Temple's bound for an excited level of H₆⁵⁺ as a piece of the triangular lattice

Nuclei 1–6, each of charge 1, are fixed in the xy plane at (0,1), (1,0), (2,1), (4,1), (5,2) and (6,1), with x in units of 1.25 and y in units of 1.25√3. An electron in ℝ³, at distances r₁, …, r₆ from them, has H = −½Δ − 1/r₁ − … − 1/r₆ in atomic units. We enclose the lowest level E that transforms like x under C₂h, about the centroid, from a trial function's mean ⟨H⟩ and variance σ².

Bounds are rounded outwards (lower ones down, upper ones up), and gaps come from the printed numbers. Each basis's ⟨H⟩ and Eckart's numerator are rounded up, and ρ and Eckart's denominator down.

The point group C₂h makes the sites within {1,6}, {2,5} and {3,4} equivalent. The distances, which the sums use unrounded, are
site | to 1 | to 2 | to 3 | to 4 | to 5 | to 6 | others' charge/distance, summed
1 | 0 | 2.5 | 2.5 | 5 | 6.61 | 7.5 | 1.28
2 | 2.5 | 0 | 2.5 | 4.33 | 6.61 | 6.61 | 1.33
3 | 2.5 | 2.5 | 0 | 2.5 | 4.33 | 5 | 1.63

All trial functions below have E's symmetry. If ρ is at most the next level of that symmetry, then ⟨(H−E)(H−ρ)⟩ ≥ 0, so E ≥ ⟨H⟩ − σ²/(ρ − ⟨H⟩) once ⟨H⟩ < ρ. Birman–Schwinger with N Sturmian shells on each of the 6 sites and a bounded tail certifies these floors under the first three such levels:
N | lowest | second | third | time
2 | −3.60 | −3.55 | −3.53 | 40 ms
4 | −2.38 | −2.10 | −2.09 | 40 ms
6 | −2.15 | −1.79 | −1.76 | 90 ms
8 | −2.11 | −1.71 | −1.65 | 0.2 s
12 | −2.09 | −1.68 | −1.60 | 2.0 s
13 | −2.083 | −1.670 | −1.594 | 3.2 s
So take ρ = −1.67.

As a first trial function u, add up
5e^(−0.6rᵢ²) + 3e^(−4rᵢ²) for i = 1, and its negative for i = 6;
6e^(−0.6rᵢ²) + 3e^(−4rᵢ²) for i = 2, and its negative for i = 5;
3e^(−0.12rᵢ²) + 10e^(−0.6rᵢ²) + 5e^(−4rᵢ²) for i = 3, and its negative for i = 4.
With T = −½Δ and V = T − H, normalized u has ⟨T⟩ = 0.652, ⟨V⟩ = 2.687, ‖Tu‖² = 1.243, 2⟨Tu,Vu⟩ = 5.126 and ⟨V²⟩ = 8.366. So ⟨H⟩ is in [−2.036, −2.035] and σ² = ‖Hu‖² − ⟨H⟩² ≈ 1.243 − 5.126 + 8.366 − 4.145, from unrounded integrals, is at most 0.340, which gives E ≥ −2.036 − 0.340/0.365 ≥ −2.97.

Now give each site Gaussians with exponents 0.012×2.5ʲ, j = 0–32 for s, 0–16 for p, 0–7 for d and 2–5 for f, and keep their combinations of that symmetry; the interval integrals take 37 s. Temple uses the Ritz vector, and Lehmann's bound is Temple's maximized over the basis, which grows in j or in angular momentum, whichever gives the smaller σ². The split is the percentage of σ² within 0.1 of a site, from 0.1 to 1, and beyond 1 (uncertified).
basis | size | ⟨H⟩ | σ² ≤ | split | Temple | Lehmann | its gap/(−E)
s, j≤4 | 15 | −2.009 | 0.408 | 34/52/14 | −3.22 | −3.07 | 51%
s, j≤7 | 24 | −2.051 | 0.259 | 73/17/10 | −2.74 | −2.62 | 27%
s, j≤11 | 36 | −2.052 | 0.0844 | 52/19/29 | −2.28 | −2.25 | 9.5%
sp, j≤11 | 108 | −2.0768 | 0.0429 | 93/2/5 | −2.183 | −2.174 | 4.7%
sp, j≤16 | 153 | −2.0768 | 0.00690 | 61/11/28 | −2.094 | −2.093 | 0.78%
sp, j≤21 | 168 | −2.07686 | 0.00321 | 15/24/61 | −2.0848 | −2.0841 | 0.35%
spd, j≤21 | 240 | −2.07759 | 0.000663 | 65/13/22 | −2.0793 | −2.0791 | 0.073%
spd, j≤26 | 255 | −2.077593 | 0.000285 | 20/29/51 | −2.07830 | −2.07814 | 0.026%
spdf, j≤26 | 303 | −2.077621 | 8.00×10⁻⁵ | 61/19/20 | −2.07782 | −2.07778 | 0.0077%
spdf, j≤32 | 321 | −2.0776212 | 3.96×10⁻⁵ | 20/39/41 | −2.077719 | −2.077677 | 0.0027%
In the last row Temple's bound is 3.96×10⁻⁵/0.408 ≈ 9.7×10⁻⁵ under ⟨H⟩, and beats the Sturmian floor −2.083.

Raising the top exponent from 286 to 27940 divides σ² by 6.2 and lifts Temple's bound by 0.089, while the unrounded ⟨H⟩ moves by 5×10⁻⁶. A missing cusp costs variance in proportion to (charge × ψ)² at the site. The best ψ has |ψ| = 0.20 at {1,6}, |ψ| = 0.22 at {2,5} and |ψ| = 0.33 at {3,4}, which, counting every site, predicts shares of 20%, 25% and 55%; within 0.1 of the sites, the row sp, j≤11 has 20%, 25% and 55%.

Leaving out some of the 321 functions moves the two unrounded bounds as follows:
left out | ⟨H⟩ rises by | Lehmann falls by
j>11 | 5.2×10⁻⁶ | 0.091
exponents up to 0.03 | 2.2×10⁻⁸ | 6.3×10⁻⁷
p | 0.00095 | 0.012
d | 0.00044 | 0.0034
f | 2.7×10⁻⁵ | 0.00036
those on {1,6} | 0.012 | 0.022
those on {2,5} | 0.016 | 0.0084
those on {3,4} | 0.041 | 0.035

The second level's floor from N = 4, −2.10, is under E itself and can't serve as ρ. With ρ = −1.79 from N = 6, Temple's last gap would be 0.00014 in place of 9.7×10⁻⁵. Lehmann's method with two levels under ρ = −1.6 gives E ≥ −2.077669. Its floor for the second level of this symmetry, with the second Ritz value, puts that level in [−1.66179, −1.66152], which is [0.41583, 0.41615] above E. By Eckart's inequality, at most (⟨H⟩ − E)/(ρ − E) ≤ 4.8×10⁻⁵/0.407 ≤ 0.00012 of the last Ritz vector's squared norm lies outside the true state. Altogether −2.077669 ≤ E ≤ −2.0776212.